Enclosing the natural occupation numbers of quintet VF

VF has a bond of 1.79 Å, with z pointing from V to F. Ĥ is the Coulomb Hamiltonian of 12 electrons (20 more are frozen) in 10 orbitals: 7σ² 8σ² 3π⁴ 9σ¹ 4π¹ 1δ² of Hartree–Fock (ROHF) in def2-TZVP, and the 2 virtual combinations closest to the MINAO space. The open π shell mixes σ with δ, and labels give the larger part. Its rounded integrals define a finite-basis problem, not the continuum one. Energies are in mEh, with totals counted from E(ROHF) = −1042.424 Eh. The spin-averaged Fock levels are 7σ −1463 (94% on F), 8σ −592 (94% on F), 3π −569/−562, 9σ −109 (99% on V), 4π −85/229, 1δ −80/−75 and 10σ 264 (94% on V). Percentages are uncertified weights of orbitals on atoms and, below, of vectors in excitations i → a of the ROHF determinant (only the largest are listed).

ψ is the lowest of 2060 ⁵B₁ states (in C₂v), and n₁ ≥ … ≥ n₁₀ are the eigenvalues of its spin-summed one-electron density matrix. Given sharp floors L under its energy and β under the next level, bound them from the energies E and occupations of trial states φ: configuration interaction truncated by excitation rank. Bounds are rounded outwards. Widths are taken from the printed bounds; other table entries, intermediate steps and diagnostics use unrounded values.

As an exception, sums of occupations come from their rounded bounds. The margin (±) from Weyl's inequality is rounded up.

The second ⁵B₁ level (93% 1δ → 10σ), rounded down, is β = 61. A verified Cholesky factorization of Ĥ − β plus a rank-one term proves that only ψ lies below it (this step needs the whole matrix, and is not timed below). A converged Temple bound gives L ≈ −6.49348. By Eckart, the angle between φ and ψ has sin²θ ≤ (E − L)/(β − L). Half of any orbital's occupation is a probability, sin²α, and no measurement separates two states by more than their angle, so α moves by at most θ. By min–max this holds for each n_k.

CISD lies 0.31483 above L, so θ ≤ arcsin √(0.31483/67.493) ≈ 0.06836. Its n₉ = 0.0228 has α = 0.1070, so ψ's lies between 2 sin²(0.1070 − θ) and 2 sin²(0.1070 + θ), in [0.002, 0.061]. Its n₄ = 1.99689 has α = 1.5313, so ψ's lies between 2 sin²(1.5313 − θ) and 2, in [1.976, 2]. Weyl's inequality with the trace distance gives only n₉ = 0.0228 ± 0.137, which does not even prove it positive. The last column divides by the uncertified true n₉ = 0.0241.
φ | dimension | ms to find φ | E − L | θ ≤ | true θ (uncertified) | n₄ of φ | of ψ | n₉ of φ | of ψ | width/n₉
ROHF | 1 | <0.1 | 6.49 | 0.316 | 0.17 | 2 | [1.807, 2] | 0 | [0, 0.193] | 8.0
CIS | 23 | 0.3 | 6.10 | 0.306 | 0.16 | 1.9995 | [1.801, 2] | 0.0005 | [0, 0.199] | 8.3
CISD | 204 | 2 | 0.315 | 0.0684 | 0.012 | 1.9969 | [1.976, 2] | 0.0228 | [0.002, 0.061] | 2.4
CISDT | 842 | 55 | 0.0131 | 0.0140 | 0.0028 | 1.9964 | [1.9937, 1.9985] | 0.0239 | [0.018, 0.031] | 0.54

With CISDT's θ ≤ 0.0140:
occupation | φ's natural orbital | in φ | α | in ψ
n₁ | 93% 7σ | 2.0000 | 1.5668 | [1.99935, 2]
n₂ | 100% 3π | 1.9994 | 1.5537 | [1.9980, 2]
n₃ | 100% 3π | 1.9975 | 1.5356 | [1.9951, 1.9991]
n₄ | 93% 8σ | 1.9964 | 1.5286 | [1.9937, 1.9985]
n₅ | 100% 1δ | 1.0001 | 0.7855 | [0.972, 1.028]
n₆ | 100% 9σ | 0.9999 | 0.7853 | [0.971, 1.028]
n₇ | 100% 4π | 0.9802 | 0.7755 | [0.952, 1.009]
n₈ | 100% 1δ | 0.9797 | 0.7753 | [0.951, 1.008]
n₉ | 100% 10σ | 0.0239 | 0.1095 | [0.018, 0.031]
n₁₀ | 100% 4π | 0.0228 | 0.1071 | [0.017, 0.030]

The weak occupations, from n₉ on, add up to [0.035, 0.061], while 12 less the others gives [0.00, 0.17]. Between 0.02 and 1.98, a common rule for choosing active orbitals, lie n₅ to n₈, and n₉ and n₁₀ remain undecided. Lowering L by 0.1 would widen n₉ to [0.009, 0.045], by 1 to [0, 0.106] and by 10 to [0, 0.422].